A bulk donor with Weyl spin–orbit coupling, in a Zeeman field

In effective atomic units, H = ½p² + σ·p − σ_z − 1/r, with Pauli matrices σ. Enclose E, the lowest level with J_z = L_z + σ_z/2 = 3/2, in the 3D continuum.

Bounds are rounded outwards (lower ones down, upper ones up). Gaps and percentages come from the printed numbers.

Without the attraction, H₀ has the lowest band ½p² − √(p_x² + p_y² + (p_z − 1)²). At its minimum the spin lies along the field, and the energy is E₀ = −1²/2 − 1 = −1.5.

Absorbing the coupling into a matrix gauge field costs at most (1 + 1 + 1)/2, so the diamagnetic inequality gives E ≥ −0.5 − 1.5 − 1 = −3. Giving 0.165p² to the attraction puts its lowest level in this sector, n = 2, at −0.125/0.33. Then the band of H₀ − 0.165p² starts at −1²/1.34 − 1 = −117/67. Together, E ≥ −2.1251. From above, the trial function r e^(−λr) with nℓ, m, spin = 2p, 1, ↑ has ⟨H⟩ = 0.5λ² − 0.5λ − 1, and λ = 0.5 gives E ≤ −1.125.

To prove E ≥ ε, show that H − ε has no negative eigenvalue. For a share t of the kinetic energy, write H − ε = [t(p² + λ²)/2 − 1/r] + W. The bracket is diagonal in the Sturmians, which are Coulomb functions with the common exponent λ and ⟨1/r⟩ = 1, here times i^ℓ. Its entries are tλn − 1, with n = radial nodes + ℓ + 1, so only the first few are negative. If W ≥ 0, then W ≥ WP(PWP)⁻¹PW for any projector P (Aronszajn), and with P on a few Sturmians that leaves a finite matrix. For one function φ, with w = ⟨s, Wφ⟩ on each Sturmian s, the determinant changes sign, so that one negative eigenvalue is lifted, if ⟨φ, Wφ⟩ + Σw²/(tλn − 1) < 0. Sturmians left out of a table have w = 0.

Take t = 0.28, λ = 1.5 and ε = −2.01. Then the band of H₀ − 0.14p² starts at −1²/1.44 − 1 = −61/36. That is at least ε + tλ²/2 = −1.695, so W ≥ 0. For the single Sturmian φ with nℓ, m, spin = 2p, 1, ↑,
  Wφ = [2.16/r + 0.885 + σ·p − σ_z]φ.
The table has each operator's element between s and φ at λ = 1. By scaling, w is their sum with the weights 0.885/1.5 = 0.59, 1 and −1/1.5 ≈ −0.66667, plus 2.16 for s = φ.
s (nℓ, m, spin) | overlap | σ·p | σ_z | w | tλn − 1 | w²/(tλn − 1)
2p, 1, ↑ | 2 | 0 | 2 | 2.007 | −0.16 | −25.18
3p, 1, ↑ | −1 | 0 | −1 | 0.07667 | 0.26 | 0.02261
3d, 2, ↓ | 0 | −2 | 0 | −2.000 | 0.26 | 15.38
3d, 1, ↑ | 0 | 1 | 0 | 1.000 | 0.26 | 3.846
The last column and ⟨φ, Wφ⟩ = 2.007 add up to −3.9 < 0. That lifts the bracket's only negative entry, so E ≥ −2.01.

Now P takes all Sturmians with n ≤ N. The upper bound is Rayleigh–Ritz's in the same shells, with its own λ, and both are checked in interval arithmetic.
N | functions | λ | t | lower | upper | gap/binding | seconds, given λ
2 | 1 | 1.4 | 0.3 | −2.01 | −1.12 | 4.3 | 0.009
3 | 4 | 1.5 | 0.21 | −1.89 | −1.51 | 1.9 | 0.009
4 | 9 | 1.5 | 0.17 | −1.804 | −1.636 | 0.82 | 0.009
6 | 25 | 1.2 | 0.17 | −1.728 | −1.694 | 0.17 | 0.01
8 | 49 | 1.2 | 0.157 | −1.7076 | −1.7031 | 0.022 | 0.02
11 | 100 | 1.2 | 0.155 | −1.704727 | −1.704573 | 7.5e-4 | 0.03
15 | 196 | 1.2 | 0.15 | −1.7046360 | −1.70463421 | 8.7e-6 | 0.04
21 | 400 | 1.2 | 0.15 | −1.7046349248 | −1.7046349229 | 9.3e-9 | 0.2
The binding energy obeys 0.2046349229 ≤ E₀ − E ≤ 0.2046349248, and relative gaps use its lower end. The earlier lower bounds fall short of the best upper one by 633% (diamagnetic inequality), 205% (shared kinetic energy) and 149% (one-function projection).

Perturbation theory from −1/8 adds −1 at first order, and −2.5 (ℓ = 2) at second order. Its total, −3.63, is below the best lower bound by 941% of the binding energy.

Keeping only the lowest angular momenta, at N = 11 and the same λ, with t searched afresh:
max ℓ | its weight in ψ at N = 21 (uncertified) | lower | upper
1 | 0.2389 | −2.02 | −1.12
2 | 0.3541 | −1.87 | −1.54
3 | 0.2363 | −1.791 | −1.652
4 | 0.1099 | −1.745 | −1.687
5 | 0.0415 | −1.720 | −1.6989

The best Ritz function's moments (uncertified), with the first trial's in brackets, are ⟨1/r⟩ ≈ 0.394 (0.250), ⟨r⟩ ≈ 3.13 (5.00), ⟨σ·p⟩ ≈ −1.14 (0) and ⟨σ_z⟩ ≈ 0.938 (1.00).

Other levels, bounded the same way:
sector | level | lower | upper | level − E ≥ | ≤
J_z = 1/2 | 1 | −2.18354 | −2.18353 | −0.47891 | −0.47889
J_z = −1/2 | 1 | −1.73288 | −1.73287 | −0.02825 | −0.02823
J_z = −3/2 | 1 | −1.60071 | −1.60069 | 0.10392 | 0.10395

Varying the Zeeman field:
Zeeman field | E₀ | binding at least | at most
0 | −0.5 | 0.43162 | 0.43163
0.5 | −1 | 0.25427 | 0.25430
1 | −1.5 | 0.20463 | 0.20464
2 | −2.5 | 0.16962 | 0.16963
4 | −4.5 | 0.14863 | 0.14864